Energy bounds for the spin-½ Ising–XX chain with bonds from the substitution A → AAB, B → AA

An infinite chain has spins Sₙ of length ½ (ħ = 1). A bond of type A adds 0.75 SᶻₙSᶻₙ₊₁ to H, and one of type B adds SˣₙSˣₙ₊₁ + SʸₙSʸₙ₊₁. The letters are those of the infinite word that A → AAB, B → AA generates. Bound the ground-state energy per site, e.

Bounds are rounded outwards (lower ones down, upper ones up). Gaps come from the printed bounds.

The word begins AABAABAAAABAABAAAABAABAA. The letter counts transform by [[2, 2], [1, 0]], with leading eigenvalue 1 + √3, so A and B have frequencies −1 + √3 and 2 − √3. Counting longer words in the substituted ones gives theirs likewise. Share each term equally among the windows of three spins that hold it. H is the sum of the windows' operators, so e is at least the mean of their lowest levels.

bonds | frequency | operator | lowest level
AA | −3 + 2√3 | 0.375 Sᶻ₁Sᶻ₂ + 0.375 Sᶻ₂Sᶻ₃ | −0.1875
AB | 2 − √3 | 0.375 Sᶻ₁Sᶻ₂ + 0.5 (Sˣ₂Sˣ₃ + Sʸ₂Sʸ₃) | −√73/32 ≈ −0.2670
BA | 2 − √3 | 0.5 (Sˣ₁Sˣ₂ + Sʸ₁Sʸ₂) + 0.375 Sᶻ₂Sᶻ₃ | −√73/32 ≈ −0.2670

So e ≥ −0.2302.

On four spins equal shares give −0.2215. Shares may depend on the word, if they still add up along the chain. These optimized and rounded ones do better:

bonds | frequency | operator | lowest level
AAA | −5 + 3√3 | 0.7 Sᶻ₂Sᶻ₃ + 0.05 Sᶻ₃Sᶻ₄ | −0.1875
AAB | 2 − √3 | 0.4 Sᶻ₂Sᶻ₃ + 0.3 (Sˣ₃Sˣ₄ + Sʸ₃Sʸ₄) | −√13/20 ≈ −0.18028
ABA | 2 − √3 | 0.3 Sᶻ₁Sᶻ₂ + 0.4 (Sˣ₂Sˣ₃ + Sʸ₂Sʸ₃) + 0.25 Sᶻ₃Sᶻ₄ | −√377/80 ≈ −0.24271
BAA | 2 − √3 | 0.3 (Sˣ₁Sˣ₂ + Sʸ₁Sʸ₂) + 0.5 Sᶻ₂Sᶻ₃ + 0.05 Sᶻ₃Sᶻ₄ | −(1 + 2√61)/80 ≈ −0.20776

So e ≥ −0.2058.

On five spins equal shares give −0.2172. These optimized and rounded ones do better:

bonds | frequency | operator | lowest level
AAAA | (−5 + 3√3)/2 | 0.35 Sᶻ₂Sᶻ₃ + 0.4 Sᶻ₃Sᶻ₄ | −0.1875
AAAB | (−5 + 3√3)/2 | 0.35 Sᶻ₂Sᶻ₃ + 0.4 Sᶻ₃Sᶻ₄ + 0.3 (Sˣ₄Sˣ₅ + Sʸ₄Sʸ₅) | −(7 + 4√13)/80 ≈ −0.267778
AABA | 2 − √3 | 0.2 Sᶻ₂Sᶻ₃ + 0.2 (Sˣ₃Sˣ₄ + Sʸ₃Sʸ₄) + 0.15 Sᶻ₄Sᶻ₅ | −√113/80 ≈ −0.132877
ABAA | 2 − √3 | 0.15 Sᶻ₁Sᶻ₂ + 0.2 (Sˣ₂Sˣ₃ + Sʸ₂Sʸ₃) + 0.2 Sᶻ₃Sᶻ₄ | −√113/80 ≈ −0.132877
BAAA | (−5 + 3√3)/2 | 0.3 (Sˣ₁Sˣ₂ + Sʸ₁Sʸ₂) + 0.4 Sᶻ₂Sᶻ₃ + 0.4 Sᶻ₃Sᶻ₄ | −(2 + √13)/20 ≈ −0.280278
BAAB | (9 − 5√3)/2 | 0.3 (Sˣ₁Sˣ₂ + Sʸ₁Sʸ₂) + 0.4 Sᶻ₂Sᶻ₃ + 0.4 Sᶻ₃Sᶻ₄ + 0.3 (Sˣ₄Sˣ₅ + Sʸ₄Sʸ₅) | −√13/10 ≈ −0.360555

So e ≥ −0.2046.

From above, cut the chain into blocks in symmetrized ground states, so that cut bonds average to zero. For example, open blocks have ground energies −0.188 for A, −0.500 for B, −0.563 for AAA, −0.722 for AAB and −0.625 for ABA. Optimized cuts give e ≤ −0.152 for blocks of up to 2 spins, −0.178 for 4, −0.188 for 6, −0.192 for 8, −0.194 for 10, −0.1959 for 12 and −0.1975 for 14. With up to six, the main blocks are AAABA (59% of the spins), BAABA (21%) and B (20%). After 7 substitutions A and B become blocks of 1224 and 896 spins that tile the chain with the frequencies of A and B. On them, matrix-product states of bond dimension 16 have energies of at most −249.749 and −182.812, so the mean energy over the mean length gives e ≤ −0.20404.

In the optimized lower bounds below, each window may pass to the next any operator on their common spins, which can beat the shares printed above. A gap is the distance to −0.20404, as a fraction of |e| ≈ 0.20404.

spins | words | equal shares | gap | optimized | gap | time
3 | 3 | −0.2302 | 13% | −0.2302 | 13% | 0.1 s
4 | 4 | −0.2215 | 8.6% | −0.20425 | 0.10% | 0.2 s
5 | 6 | −0.2172 | 6.4% | −0.20425 | 0.10% | 0.6 s
6 | 7 | −0.215 | 5.4% | −0.20425 | 0.10% | 1 s
7 | 8 | −0.2129 | 4.3% | −0.20425 | 0.10% | 8 s

Hence −0.20425 ≤ e ≤ −0.20404. The lower bound comes from the optimized windows of four spins in this table, by a separate certificate that is not printed.